Relaxation rate of a birth–death process with stimulated and spontaneous emission

A count n = 0, 1, 2, … rises by one at rate b(n) = 3n/(n + 5) + (n + 1) (saturating self-activation + stimulated and spontaneous emission) and falls by one at rate d(n) = 4 min(n, 4) + 3 max(n − 4, 0) (service + impatience). Bound the generator's gap Δ, with no cut-off on n.

Bounds are rounded outwards (lower ones down, upper ones up), and the constant B in Hardy's inequality is rounded up. Percentages come from the printed bounds.

For any observable f, the differences f(n+1) − f(n) decay under a tridiagonal matrix whose row n is −d(n), a(n) = b(n) + d(n+1), −b(n+1). Constants drop out, so its lowest level is Δ. A positive trial vector with successive ratios v(n) gives Chen's Barta-type bound Δ ≥ inf κ(n), κ = a(n) − d(n)/v(n−1) − b(n+1)v(n).
With v = 1, κ = (2n² + 22n + 45)/[(n + 5)(n + 6)] for n ≥ 4, and runs 2.5, 37/14, 153/56, 67/24, 11/6, 41/22, 83/44, …. Its least value is at n = 4, so Δ ≥ 11/6.
With v = 11/10, κ = (19n³ + 414n² + 2990n + 5325)/[110(n + 5)(n + 6)] for n ≥ 4, and runs 2.25, 2.62, 2.95, 3.25, 2.54, 30/11, …. Its least value is at n = 0, so Δ ≥ 9/4.

From π(n+1)/π(n) = b(n)/d(n+1), the equilibrium π runs 0.7324, 0.1831, 0.0572, 0.0184, 0.0059, …, with median 0. Hardy's inequality gives Δ ≥ 1/(4B), where B is the largest product of a tail's probability and the resistance Σ1/(πb) between it and the median. From the unrounded π, the largest is 0.2676 × 1.365 for n ≥ 1. So Δ ≥ 1/(4 × 0.366) ≥ 0.683.

To force κ ≥ x, take p(n) = b(n+1)v(n) from the pivots p(n) = a(n) − x − b(n)d(n)/p(n−1):
n | b | d | a | p at x = 2.56, rounded down | at 2.57, up
0 | 1 | 0 | 5 | 2.44 | 2.43
1 | 2.5 | 4 | 10.5 | 3.84 | 3.82
2 | 27/7 | 8 | 111/7 | 5.26 | 5.21
3 | 5.125 | 12 | 21.125 | 6.87 | 6.76
4 | 19/3 | 16 | 76/3 | 8.02 | 7.78
5 | 7.5 | 19 | 29.5 | 9.17 | 8.62
6 | 95/11 | 22 | 370/11 | 10.3 | 9.03
7 | 9.75 | 25 | 37.75 | 11.5 | 8.19
8 | 141/13 | 28 | 544/13 | 12.8 | 2.2
9 | 167/14 | 31 | 643/14 | 14.4 | −124
10 | 13 | 34 | 50 | 16.7 | –
11 | 14.0625 | 37 | 54.0625 | 20.3 | –
12 | 257/17 | 40 | 988/17 | – | –
As p(11) ≥ (4/3)b(12), continue with v = 4/3. Then κ(12 + j) − 2.56 ≥ (125j³ + 5507j² + 79370j + 367392)/[300(j + 17)(j + 18)] ≥ 0, so Δ ≥ 2.56. The pivot −124 shows that a finite block has a level at or below 2.57, so Δ ≤ 2.57.

The same two tests, with x optimized:
pivots kept | tail v | Δ ≥ | Δ ≤ | width over the best upper bound | seconds
2 | 11/10 | 2.40 | 3.56 | 45% | 0.1
5 | 11/10 | 2.5541 | 2.68 | 4.9% | 0.1
7 | 11/10 | 2.5587 | 2.591 | 1.3% | 0.1
9 | 21/20 | 2.56168 | 2.5683 | 0.26% | 0.1
11 | 21/20 | 2.56181 | 2.5632 | 0.054% | 0.1
14 | 21/20 | 2.56186 | 2.56198 | 0.0047% | 0.1
16 | 51/50 | 2.56187 | 2.56189 | <0.001% | 0.1

So 2.56187 ≤ Δ ≤ 2.56189, a width of under 0.001% of the upper bound. Hardy reaches 27% of that bound, and v = 11/10 reaches 88%. The test function n has ⟨b⟩/Var n ≈ 1.57/0.611, about 1.00 times that bound (uncertified).